Glauber dynamics of the Ising model with mixed couplings in a field on the stack of kagome layers

Every site of the stack of kagome layers (each site has 4 in-plane bonds and 2 interlayer bonds) has a spin + or −. A configuration's weight has a factor 2/3 per in-plane bond with equal spins, 5/4 per interlayer bond with equal spins and 2 per +. At rate 1 each site is redrawn given the rest. Bound the generator's least nonzero decay rate Δ, for all large periodic systems whose sides are multiples of 6 cells.

All bounds and ranges are rounded outwards (lower limits down, upper ones up). The percentage width comes from the printed bounds.

Dobrushin's bound. A one-site difference between two coupled copies heals at rate 1. It spreads to a neighbour no faster than its influence, the total variation by which it changes that neighbour's law. So Δ ≥ 1 − Σ influence. Throughout, outside neighbours are treated as independent, even if shared or adjacent, which only adds cases. A site's law, as one neighbour (the partner) changes, with one row for each value of its odds:
other neighbours | odds +:− without the partner | P(+) if the partner is +, − | influence (decimals rounded up)
in-plane bond (largest only):
in-plane +++, interlayer ++ | 25:27 | 50/131, 25/43 | 1125/5633
in-plane +++, interlayer +− | 16:27 | 32/113, 8/17 | 360/1921
in-plane +++, interlayer −− | 256:675 | 512/2537, 128/353 | 0.1608
in-plane ++−, interlayer ++ | 25:12 | 25/43, 25/33 | 250/1419
in-plane ++−, interlayer +− | 4:3 | 8/17, 2/3 | 10/51
in-plane ++−, interlayer −− | 64:75 | 128/353, 32/57 | 0.1988
in-plane +−−, interlayer +− | 3:1 | 2/3, 9/11 | 5/33
in-plane +−−, interlayer −− | 48:25 | 32/57, 72/97 | 1000/5529
interlayer bond (largest only):
in-plane ++++, interlayer + | 40:81 | 50/131, 32/113 | 0.0985
in-plane ++++, interlayer − | 128:405 | 32/113, 512/2537 | 0.0814
in-plane +++−, interlayer + | 10:9 | 25/43, 8/17 | 81/731
in-plane +++−, interlayer − | 32:45 | 8/17, 128/353 | 648/6001
in-plane ++−−, interlayer + | 5:2 | 25/33, 2/3 | 1/11
in-plane ++−−, interlayer − | 8:5 | 2/3, 32/57 | 2/19
in-plane +−−−, interlayer + | 45:8 | 225/257, 9/11 | 162/2827
in-plane +−−−, interlayer − | 18:5 | 9/11, 72/97 | 81/1067
With the largest influences rounded up, 1 − (4·0.1998 + 2·81/731) is about −0.021, so it fails.

Pairs. Minus the generator is a sum H of projectors hₓ = 1 − (conditional average over site x), which commute unless adjacent, so H² ≥ H + Σ{h,h′} over bonds. Also {h,h′} ≥ −c(h + h′), with c the two sites' maximal correlation given the rest. The largest distinct values:
bond | their odds without each other | joint weights | c²
in-plane | 25:27, 25:27 | [[1250,2025], [2025,1458]] | 2278125²/(3275·3483·3275·3483) = 0.0399
interlayer | 10:9, 10:9 | [[100,72], [72,81]] | 2916²/(172·153·172·153) = 6561/534361
So the largest c on each bond equals the largest influence, and this gains nothing on Dobrushin.

The coefficient of h may depend on the other sites, which h leaves alone. An exact check shows {h,h′} + ah + a′h′ ≥ 0 with these a, listed by the site's odds without its partner, for partner +, −:
interlayer bond: 40:81 → 0.119, 0.089; 128:405 → 0.102, 0.075; 45:8 → 0.068, 0.043; 405:32 → 0.13, 0; 81:10 → 0.052, 0.033; 10:9 → 0.127, 0.095; 32:45 → 0.124, 0.099; 18:5 → 0.081, 0.064; 5:2 → 0.107, 0.071; 8:5 → 0.116, 0.09
in-plane bond: 25:27 → 0.17, 0.228; 256:675 → 0.192, 0.152; 64:75 → 0.189, 0.208; 75:16 → 0.098, 0.241; 48:25 → 0.16, 0.227; 675:64 → 0.059, 0.164; 27:4 → 0.079, 0.216; 108:25 → 0.109, 0.213; 16:27 → 0.181, 0.191; 25:12 → 0.145, 0.253; 4:3 → 0.169, 0.236; 3:1 → 0.129, 0.238
Over its bonds, a site's a add up, for example, to 2·0.127 + 0.228 + 3·0.145 = 0.917 amid in-plane +++−, interlayer ++; 0.095 + 0.124 + 0.191 + 3·0.169 = 0.917 amid in-plane +++−, interlayer +−; 2·0.099 + 0.152 + 3·0.189 = 0.917 amid in-plane +++−, interlayer −−; 2·0.107 + 2·0.098 + 2·0.253 = 0.916 amid in-plane ++−−, interlayer ++; 0.071 + 0.116 + 2·0.236 + 2·0.129 = 0.917 amid in-plane ++−−, interlayer +−; 2·0.09 + 2·0.208 + 2·0.16 = 0.916 amid in-plane ++−−, interlayer −−; 0.043 + 0.081 + 0.079 + 3·0.238 = 0.917 amid in-plane +−−−, interlayer +−; 2·0.064 + 3·0.227 + 0.109 = 0.918 amid in-plane +−−−, interlayer −−. The largest possible sum is 0.918, so Δ ≥ 0.082.

Clusters. A semidefinite program shares the products in H² among the bonds and the connected sets of k sites, so that each set's Σb{h,h′} + Σah is ≥ 0 for every boundary. Then Δ ≥ 1 − Σa, summed over the sets that contain a site.
k | shapes | boundary cases | Δ ≥ (each a constant) | Δ ≥ (each a depends on the neighbours) | unknowns in the latter | seconds
2 | 2 | 133 | fails (≈ −0.020) | 0.0866 | 44 | 0.1
3 | 4 | 2235 | 0.386 | 0.421 | 241 | 7
Without the positive products of non-neighbours, k = 3 gives 0.421.

Upper bound. Δ ≤ ⟨H²⟩/⟨H⟩ for any test function. Take Σεₓuₓ, with u = 1, −1 on +, − and ε having phases in multiples of π/3 whose differences have mean cosine −1/2 on in-plane bonds and 1 on interlayer bonds (averaging over the pattern's symmetric images gives every such bond that mean). With dₓ = hₓuₓ, the ratio is 1 + 2Σ_bonds Re(ε*ε′)⟨dd′⟩/Σ_sites |ε|²⟨d²⟩. Each average lies between its extremes over all boundary conditions of a surrounding patch:
patch | ⟨d²⟩ | ⟨dd′⟩ in-plane | ⟨dd′⟩ interlayer | Δ ≤
12 sites (0.04 s) | 0.629 to 0.9 | 0.088 to 0.168 | −0.0911 to −0.0472 | 0.700
14 sites (0.07 s) | 0.659 to 0.895 | 0.092 to 0.167 | −0.0907 to −0.0491 | 0.685
20 sites (1 s) | 0.708 to 0.882 | 0.103 to 0.164 | −0.0893 to −0.0559 | 0.640
Per cell, the last is 1 + (−6·0.103 − 6·0.0559)/(3·0.882). So 0.421 ≤ Δ ≤ 0.640, a width of 34% of the upper bound.